The C9–C10 π bond order in all-trans-decapentaene from energy bounds alone

All-trans-decapentaene, C₁₀H₁₂, has the SMILES C=C/C=C/C=C/C=C/C=C, whose order numbers its heavy atoms. It is held planar, with these (y, z) in Å and their images under (y, z) → (−y, −z): C1 (−0.24, 5.55), C2 (0.39, 4.35), C3 (−0.29, 3.07), C4 (0.35, 1.88), C5 (−0.32, 0.60), H on C1 (−1.33, 5.62), H on C1 (0.31, 6.48). The other hydrogens lie on the outer bisectors, with C–H = 1.09 Å. Ĥ is the Coulomb Hamiltonian of 8 of its 10 valence π electrons (64 electrons in all are frozen) in 8 orbitals: π₂² π₃² π₄² π₅² of Hartree–Fock (RHF) in 6-31G, and the lowest 4 of the 5 virtual π combinations closest to the STO-3G space. Its rounded integrals define a finite-basis problem, not the continuum one. Energies are in mEh, with totals counted from E(RHF) = −385.443 Eh. The Fock levels are π₂ −449 (17% each on C3 and C8), π₃ −397 (17% each on C2 and C9), π₄ −330 (18% each on C1 and C10), π₅ −255 (15% each on C3 and C8), π₆ 130 (15% each on C3 and C8), π₇ 223, π₈ 312 (18% each on C2 and C9) and π₉ 385 (17% each on C3 and C8). Percentages are uncertified weights of orbitals on atoms and, below, of vectors in excitations i → a of the RHF determinant (only the largest are listed).

ψ is the lowest of 900 ¹Ag states (in C₂h), and A is the C9–C10 π bond order, ½(u†v + v†u) summed over spin, for their atomic p_x orbitals u and v, averaged over its C₂h images. Operators are projected on these states. Atomic orbitals are the valence STO-3G functions, projected on all valence π orbitals, inactive ones included, and Löwdin-orthogonalized. Enclose ⟨A⟩ in ψ from the concavity of the lowest energy of Ĥ + λA, using a sharp floor under the second level and these trial states, found anew at each λ in fixed orbitals: configuration interaction truncated by excitation rank. Bounds are rounded outwards. Widths are taken from the printed bounds; other table entries, intermediate steps and diagnostics use unrounded values.

As exceptions, the worked example's bounds on ⟨A⟩, its δ, each λ* and ratios quoted in the text come from the printed numbers. The Ritz bound U is rounded up, and Temple's L down.

Shell by shell, RHF gives 0.0574 (frozen electrons) + 2×0.0963 (π₂) + 2×0.1539 (π₃) + 2×0.1383 (π₄) + 2×0.0513 (π₅) ≈ 0.937. A's spectrum lies between A₋ = −0.88 and A₊ = 1. With ψ as a trial state, the lowest ¹Ag level of Ĥ + λ(A − 0.94) obeys E₀(λ) ≤ E₀(0) + λ(⟨A⟩ − 0.94). So ⟨A⟩ is enclosed by a Ritz bound U ≥ E₀(0) and Temple's L = E − σ²/(β − E) ≤ E₀(±λ), where E and σ are a trial state's mean energy and spread. β is the second level (at λ = 0, 27% π₅² → π₆²) rounded down, and is proved by an untimed Cholesky factorization after lifting the lowest state. λ is in mEh.

CISDT (289 functions) has U = −76.4. At λ = 200, L = −91.87 − 100.03²/(80 + 91.87) ≈ −150.1, so ⟨A⟩ ≥ 0.94 + (−150.1 + 76.4)/200 ≈ 0.57. At λ = −1000, L = −69.79 − 65.191²/(268 + 69.79) ≈ −82.4, so ⟨A⟩ ≤ 0.94 + (−76.4 + 82.4)/1000 ≈ 0.95.
λ | E | σ | β | L | ⟨A⟩
−2000 | −98.2 | 60.8 | 249 | −109.0 | ≤ 0.96
−1000 | −69.8 | 65.2 | 268 | −82.4 | ≤ 0.95
−500 | −64.8 | 71.5 | 258 | −80.7 | ≤ 0.95
−200 | −68.6 | 79.0 | 227 | −89.7 | ≤ 1.01
0 | −76.4 | 87.2 | 175 | −106.7 | –
50 | −79.4 | 89.8 | 155 | −113.9 | ≥ 0.19
100 | −82.9 | 92.8 | 133 | −122.9 | ≥ 0.47
200 | −91.9 | 100 | 80 | −150.1 | ≥ 0.57
500 | −145.9 | 137 | −133 | −1600.0 | ≥ −2.11
1000 | −542.4 | 155 | −576 | none | –

Summed over excited states, the uncertified curvature −E₀″(0) is χ = 2×0.0656²/258 (27% π₅² → π₆²) + 2×0.106²/354 (30% π₂ → π₆) + 2×0.0926²/608 (12% π₃ π₄ → π₆ π₇) + 2×0.0898²/693 (9.9% π₂ π₃ → π₆ π₇) + … ≈ 0.000232. If the uncertainty δ = U − L(0) = 30.3 and χ stayed constant, ±λ would give a width of 2δ/λ + χλ, which is least, 0.24, at λ* = √(60.6/0.000232) ≈ 510. At the two best λ, though, E − L is 58 and 13. Of the actual 0.38, rounding aside, about 67% comes from the errors of L, 23% from curvature and the rest from the error of U. Upper bounds E cannot replace L: doing so at λ = ±50 would claim [0.8804, 0.8896], and miss the true 0.8725.

For each trial space, trying round λ in a range set by λ*, the excitation gap and A's spread, and with the width in units of 0.0646, the distance from RHF's 0.9371 to the uncertified true 0.8725:
trial | dimension | ms each | δ | λ* | best λ tried | lower | upper | width
RHF | 1 | <0.1 | 310 | 1600 | 200, −2000 | A₋ | A₊ | 29
CISD | 81 | 0.5 | 31 | 520 | 200, −1000 | 0.55 | 0.96 | 6.3
CISDT | 289 | 3 | 30 | 510 | 200, −1000 | 0.57 | 0.95 | 5.9
CISDTQ | 611 | 15 | 1.4 | 110 | ±100 | 0.839 | 0.894 | 0.85
CISDTQ5 | 819 | 42 | 1.2 | 100 | ±100 | 0.841 | 0.893 | 0.80
CISDTQ56 | 891 | 63 | 0.012 | 10 | ±10 | 0.8700 | 0.8748 | 0.074

From CISDT to CISDTQ56, δ shrinks 2500-fold and the width 79-fold. The RHF value, 0.93711, is first excluded by CISDTQ, and CISDTQ56 proves that correlation in this space lowers ⟨A⟩ by 0.0623 to 0.0672. Of the uncertified shift, −0.0646, changes of occupation (chiefly π₃ −0.053, π₄ −0.076, π₅ −0.108, π₆ +0.112 and π₇ +0.076) supply −0.0541. The other −0.0105 is off-diagonal, A_pq times the density matrix, with its largest terms from π₇–π₉ (2×0.121×(−0.00945) ≈ −0.0023), π₂–π₄ (2×0.121×(−0.00844) ≈ −0.0020) and π₆–π₈ (2×0.0963×(−0.00871) ≈ −0.0017).